A two-electron CdTe quantum dot in a magnetic field

Two electrons move in a continuous plane with ħω₀ = 5 meV of parabolic confinement and a perpendicular field of 10 T. CdTe is modelled by one band with m* = 0.096, dielectric constant 10.2 and |g*| = 1.6, taking 1 hartree = 27211.4 meV and μ_B = 0.057884 meV/T as exact. Is the ground state a singlet or a triplet?

Bounds on ε, on energies and on the fields at which levels change order are rounded outwards (lower ones down, upper ones up). Percentages come from the printed bounds.

In meV, ½ħω_c = 0.057884 × 10/0.096 = 6.0296, ħω = √(5² + 6.0296²) = 7.8330, and the effective hartree is 27211.4 × 0.096/10.2² = 25.109. So the relative motion is p² + r²/4 + λ/r with λ = √(25.109/7.8330) = 1.7904. If λ/r raises its lowest level of angular momentum m by ε, the energy is 7.8330(2 + m + ε) − 6.0296m, less 1.6 × 0.057884 × 10 = 0.9261 for the triplets of odd m. Only m ≥ 0 can win.

In the free state, Bazley gives ε ≥ min(λ/⟨r⟩, 2), and first order ε ≤ λ⟨r⟩/(2m + 1). The tangent 1/r ≥ 3/2a − r²/2a³ leaves an oscillator.
m | ⟨r⟩ | Bazley | a | tangent | first order
0 | √(π/2) | 1.428 | 1.8 | 1.4920 + 1(√0.3860 − 1), so 1.113 | 2.244
1 | (3/2)√(π/2) | 0.952 | 2.2 | 1.2207 + 2(√0.6637 − 1), so 0.850 | 1.122
2 | (15/8)√(π/2) | 0.761 | 2.6 | 1.0329 + 3(√0.7963 − 1), so 0.709 | 0.842

Now let f be that state times n powers of r. Rayleigh–Ritz gives upper bounds, and the inner projection λ/r ≥ λ|g⟩⟨g|r|g⟩⁻¹⟨g|, on the functions g = (free Hamiltonian − energy)f, gives lower ones.
m | at λ = 0 | simple bounds | n = 8
0 | 15.666 | [26.851, 33.244] | [28.06248, 28.06249]
1 | 16.543 | [24.000, 25.332] | [24.61999, 24.62000]
2 | 19.273 | [25.233, 25.869] | [25.60374, 25.60375]
The tangent at a = 2.9 puts m = 3 above 25.012 even with the Zeeman term, and rises by about 1.2 for each further m. So the ground state is the m = 1 triplet, with the m = 2 singlet 0.98374 to 0.98376 meV higher. Of the listed m, the simple bounds would leave m = 1 and 2 open.

The first five m have these energies at other fields, where a higher m may lie lower.
B (T) | ħω | λ | m = 0 | m = 1 | m = 2 | m = 3 | m = 4
0 | √(25 + 0²) = 5.000 | 2.241 | [19.364, 19.365] | [21.333, 21.334] | [25.010, 25.011] | [29.257, 29.258] | [33.760, 33.761]
2.5 | √(25 + 1.507²) = 5.222 | 2.193 | [20.068, 20.069] | [20.413, 20.414] | [22.999, 23.000] | [25.711, 25.712] | [29.148, 29.149]
5 | √(25 + 3.015²) = 5.839 | 2.074 | [21.998, 21.999] | [20.928, 20.929] | [22.757, 22.758] | [24.295, 24.296] | [27.041, 27.042]
15 | √(25 + 9.044²) = 10.33 | 1.559 | [35.376, 35.377] | [29.939, 29.940] | [30.557, 30.558] | [29.325, 29.326] | [31.269, 31.270]
20 | √(25 + 12.05917²) = 13.05464 | 1.387 | [43.073, 43.074] | [35.863, 35.864] | [36.344, 36.345] | [34.200, 34.201] | [36.215, 36.216]
30 | √(25 + 18.09²) = 18.77 | 1.157 | [58.651, 58.652] | [48.289, 48.290] | [48.826, 48.827] | [45.157, 45.158] | [47.605, 47.606]

These selected pairs of levels provably change order:
m | n | between (T) | width/upper end | time
0 and 1 | 2 | 2.90 and 3.17 | 8.5% | 0.29 s
0 and 1 | 3 | 3.07879 and 3.07936 | 0.019% | 0.24 s
0 and 1 | 4 | 3.07897 and 3.07899 | 0.00065% | 0.23 s
1 and 3 | 8 | 12.70131 and 12.70132 | 7.9×10⁻⁵% | 0.26 s